Testing a trial state with one node for a Hulthén potential with exponential terms

A particle in three dimensions has H = −∇² + V with V = −16/(e^r − 1) + 4e^(−r) (ħ²/2m = 1). E₀ < E₁ < … are its levels among s states. On u = rψ, with u(0) = 0, H acts as −u″ + Vu. Put z = 1 − e^(−r) ∈ (0, 1), so that z′ = 1 − z and V = −16/z + 20 − 4z. The state u = (z − 1/5)φ with φ = z e^(−7r) has as many nodes as the eigenfunction of E₁, and mean energy C. Prove or refute the claim E₁ ≤ C.

Bounds are rounded outwards (lower ones down, upper ones up), and C is rounded towards E₁. Gaps and percentages come from the rounded numbers as printed.

The variational principle covers the trial state only if it is orthogonal to the exact lowest state. Here u′/φ = −1/(5z) + 18/5 − 9z. Averaging over the normalized φ², ⟨zⁿ⁺¹⟩/⟨zⁿ⟩ = (n + 3)/(n + 17), so ⟨1/z²⟩ = 120, ⟨1/z⟩ = 8, ⟨z⟩ = 3/17, ⟨z²⟩ = 2/51 and ⟨z³⟩ = 10/969. Then
  norm = ⟨1/25 − 2z/5 + z²⟩ = 1/25 − 6/85 + 2/51 = 11/1275
  kinetic = ⟨1/(25z²) − 36/(25z) + 414/25 − 324z/5 + 81z²⟩ = 24/5 − 288/25 + 414/25 − 972/85 + 54/17 = 672/425
  potential = ⟨−16/(25z) + 36/5 − 604z/25 + 108z²/5 − 4z³⟩ = −128/25 + 36/5 − 1812/425 + 72/85 − 40/969 = −33376/24225
so C = (672/425 − 33376/24225)/(11/1275) = 448/19 > 23.57.

Let ξ = P exp(−∫W dr) have one node. States that vanish at ξ's node form a subspace of codimension one, on which Barta's argument works on each side, so E₁ ≥ inf U with U = Hξ/ξ = V + W′ − W² + (2WP′ − P″)/P. W is chosen to cancel the pole, and primes mean d/dr. Take P = z − 13/60 and W = 39/10 − 143/(150z). Then
  2WP′ − P″ = −143/(75z) + 803/75 − 44z/5 = (44/(5z) − 44/5)(z − 13/60)
  V + W′ − W² = 1001/(22500z²) − 3569/(375z) + 479/100 − 4z
  U = 1001/(22500z²) − 269/(375z) − 401/100 − 4z
  z²(U + 53/6) = 1001/22500 − 269z/375 + 1447z²/300 − 4z³ = (z − 1/10)²(1207/300 − 4z) + 383/90000 + 191z/1500 ≥ 0
so E₁ ≥ −53/6 > −8.84.

A second Ritz value is always an upper bound. Take φ = z e^(−3r) and the orthogonal χ = (z − 1/3)φ. Matrix elements are taken as (g, Hh) = ∫(g′h′ + Vgh). Averaging over the normalized φ², ⟨zⁿ⁺¹⟩/⟨zⁿ⟩ = (n + 3)/(n + 9), so ⟨1/z²⟩ = 28, ⟨1/z⟩ = 4, ⟨z⟩ = 1/3, ⟨z²⟩ = 2/15 and ⟨z³⟩ = 2/33. Then
  (φ, Hφ) = ⟨1/z² − 24/z + 36 − 4z⟩ = 28 − 96 + 36 − 4/3 = −100/3
  (φ, Hχ) = ⟨−1/(3z²) + 10/z − 41 + 124z/3 − 4z²⟩ = −28/3 + 40 − 41 + 124/9 − 8/15 = 131/45
  (χ, Hχ) = ⟨1/(9z²) − 4/z + 82/3 − 568z/9 + 143z²/3 − 4z³⟩ = 28/9 − 16 + 82/3 − 568/27 + 286/45 − 8/33 = −712/1485
  ‖χ‖² = ⟨1/9 − 2z/3 + z²⟩ = 1/9 − 2/9 + 2/15 = 1/45
The Ritz values solve (E + 100/3)(E + 712/33) = 17161/45, so E₀ ≤ −302/11 − √((194/33)² + 17161/45) < −47.84 and E₁ ≤ −302/11 + √((194/33)² + 17161/45) < −7.06. That is less than C, so the claim is true here.

So −8.84 ≤ E₁ ≤ −7.06, a gap of 3.9% of the spacing E₁ − E₀ (45.8). Numerically (uncertified) E₁ ≈ −7.089. On the same scale the lower bound misses it by 3.8%, and the upper by 0.063%.